Weighted clusters for the spin-1 Heisenberg model on the square-hexagon-dodecagon lattice, J = (1, 0.3, 0.5)

Spins 1 sit on the infinite square-hexagon-dodecagon lattice (4.6.12). Its 2D cell has twelve sites (A1 to A12), and A10(−1,1) is A10 shifted by (−1,1) cells. Each cell's 18 bonds form three symmetry classes:
class 1, J₁ = 1: A1–A4, A2–A3, A5–A6, A7–A9, A8–A11, A10–A12 (making dimers)
class 2, J₂ = 0.3: A1–A2, A3–A4, A5–A11, A6–A8, A7–A10, A9–A12 (making dimers)
class 3, J₃ = 0.5: A1–A5, A2–A10(−1,1), A3–A8(0,1), A4–A9, A6–A7, A11–A12(−1,0) (making dimers)
H = Σ J Sᵢ·Sⱼ counts each bond once, with ħ = 1. Bound the ground-state energy per site, e.

Bounds are rounded outwards (lower ones down, upper ones up). Unless stated otherwise, gaps and percentages come from the printed numbers.

Let c₁, c₂, c₃ be the means of ⟨S·S⟩ over each class. Then e = 0.5 c₁ + 0.15 c₂ + 0.25 c₃. Adding angular momenta shows c₁ ≥ −2 on a bond, c₁ + c₂ ≥ −3 on a two-arm star (A1, A2, A4) and c₁ + c₃ ≥ −3 on a two-arm star (A1, A4, A5). Multiplying by 0.1, 0.15 and 0.25 and summing gives e ≥ −1.4000.

Any state bounds e from above. These repeat a unit along the given cell vectors, perhaps with commuting or disjoint gates on top, so that interval arithmetic can evaluate them on the infinite lattice.
optimized unit | repeated by | e ≤
twelve unentangled spins | (1,0) (0,1) | −0.9 + 10⁻⁶
twelve spins with 18 commuting gates exp(−iθSᶻSᶻ), one a bond, in local axes | (1,0) (0,1) | −1.1145
two 6-site clusters | (1,0) (0,1) | −1.1495
four 6-site clusters joined by twelve 2-site gates | (1,0) (1,−2) | −1.1705

For Anderson's cluster bound, spread one cell's total couplings, 6 for c₁, 1.8 for c₂ and 3 for c₃, over the matching terms in a cluster, to make an operator W. Averaged over its symmetry copies, ⟨W⟩ = 12e in the ground state, so e ≥ λ/12 for its lowest eigenvalue λ. The weights can be tuned, and other terms added with weights that cancel over equivalent places, since neither changes that average. These are five of 36 clusters tried with tuned weights, each the best trade-off of bound and simplicity in its size range, except IV, picked as a weaker contrast:
I, A1 with its three neighbours and one further site: A1, A4, A5, A2, A6
II, a class-3 bond with its four neighbours: A1, A5, A4, A6, A2, A11
III, A1 with its three neighbours and four further sites: A1, A4, A5, A2, A3, A9, A6, A10(−1,1)
IV, a square with its four neighbours: A1, A2, A3, A4, A5, A9, A8(0,1), A10(−1,1)
V, a class-1 bond with two of its four neighbours and six further sites: A1, A4, A5, A9, A6, A7, A11, A12, A8, A10

The table has certified lower bounds on e, with the number of free weights in brackets. The gap is from a row's best bound to the best trial state's energy, relative to that energy's magnitude, 1.1705.
cluster | sites | bonds by class | equal weights | tuned weights | added pair terms | added four-site terms | gap | seconds
I | 5 | 2+1+1 | −1.2707 | −1.2552 (1) | −1.2552 (4) | none free | 7.2% | 0.1
II | 6 | 2+2+1 | −1.2552 | none free | none free | none free | 7.2% | <0.1
III | 8 | 3+2+3 | −1.2481 | −1.2216 (5) | −1.2130 (30) | −1.2125 (75) | 3.6% | 12
IV | 8 | 2+2+4 | −1.2382 | none free | none free | none free | 5.8% | 0.1
V | 10 | 5+4+3 | −1.2592 | −1.2145 (4) | −1.2076 (24) | not run | 3.2% | 37
On V, tuned weights close 50% of the gap from −1.2592 and added pair terms 7.8%.

Number the sites of III from 1 to 8. Each row's terms share its weight evenly.
for | terms | equal weight | mean in a ground state of that W | tuned weight
c₁ | 1–2 | 2 | −1.514 | 3.7
c₁ | 3–7 | 2 | −1.859 | 0.9
c₁ | 4–5 | 2 | −1.581 | 1.4
c₂ | 1–4 | 0.9 | −0.993 | 1.2
c₂ | 2–5 | 0.9 | −1.045 | 0.6
c₃ | 1–3 | 1 | −0.807 | 1.6
c₃ | 2–6 | 1 | −1.228 | 0.8
c₃ | 4–8 | 1 | −1.199 | 0.6
Equal weights let c₁ be −1.859 on 3–7 but −1.514 on the equivalent 1–2. Tuning gives these two terms the weights 0.90 and 3.7, and both means become −1.622 in a mixture of the tuned W's lowest states. For total Sᶻ = 0, 1, 2, 3, 4, W's lowest levels are −14.6597, −14.6597, −14.6597, −13.3694, −11.5347, and no other sector goes below the least of them. With these rounded weights, interval Cholesky factorization proves W ≥ −14.6598, so e ≥ −1.2217. The table's −1.2216 comes from a separate certificate, with the weights tuned to seven decimals.

That optimum still tells apart operators that the lattice makes equivalent. Added terms equalize the sets (a) and (b) in turn, each the best of up to four tried, using six of the 25 further free weights.
set | added terms | mean just before its turn | weight
(a) | S·S on 1–8 | 0.675 | −0.59
(a) | S·S on 3–4 | 0.717 | 0.325
(a) | S·S on 5–6 | 0.835 | 0.265
(b) | S·S on 1–6 | 0.816 | 0.105
(b) | S·S on 1–7 | 0.789 | −1.193
(b) | S·S on 2–3 | 0.807 | 0.325
(b) | S·S on 5–8 | 0.863 | 0.446
(b) | S·S on 6–7 | 0.846 | 0.317
The eight earlier weights are now 5.063, 0.301, 0.636, 1.037, 0.763, 1.311, 1.273, 0.416. With this rounding, W ≥ −14.5625, so e ≥ −1.2136, a gain of 0.0081. With unrounded weights, the two steps bring 66% and 34% of the gain. The table's −1.2130 comes from a separate certificate, with all 30 free weights tuned to seven decimals.

The best lower bound is the table's entry for V with added pair terms, whose certificate isn't printed. So −1.2076 ≤ e ≤ −1.1705, which is 0.2705 to 0.3076 below the unentangled state's −0.9. Quantum Monte Carlo on 768 sites at temperature 1/20 gives an uncertified −1.1813 ± 0.0002, 71% of the way from the lower bound to the upper.
uncertified mean | optimum of cluster V | best trial state | difference × coefficient in e
c₁ | −1.6155 | −1.6071 | 0.0042
c₂ | −0.9142 | −0.7934 | 0.0181
c₃ | −1.0506 | −0.9922 | 0.0146
The last column adds up to 0.0369, which differs from cluster V's gap of 0.0371 owing to rounding.

Retuning cluster III, without added terms, at other values of J₂ gives these bounds, beside its uncertified means:
J₂ | e ≥ | c₁ | c₂ | c₃
−0.3 | −1.2122 | −1.64 | 0.78 | −1.10
−0.1 | −1.1421 | −1.70 | 0.57 | −1.05
0.1 | −1.1434 | −1.70 | −0.60 | −1.05
0.5 | −1.3265 | −1.54 | −1.14 | −1.07
0.7 | −1.4482 | −1.48 | −1.28 | −1.05
1.1 | −1.7231 | −1.36 | −1.45 | −0.98
Used as a trial state at another J₂, the original ground state has energy e + (0.5 c₂)(J₂ − 0.3), which can't be below that row's bound. Since e ≤ −1.1705, J₂ = 1.1 gives c₂ ≥ (−1.7231 + 1.1705)/0.4 ≥ −1.382 and J₂ = 0.1 gives c₂ ≤ (−1.1434 + 1.1705)/(−0.1) ≤ −0.271.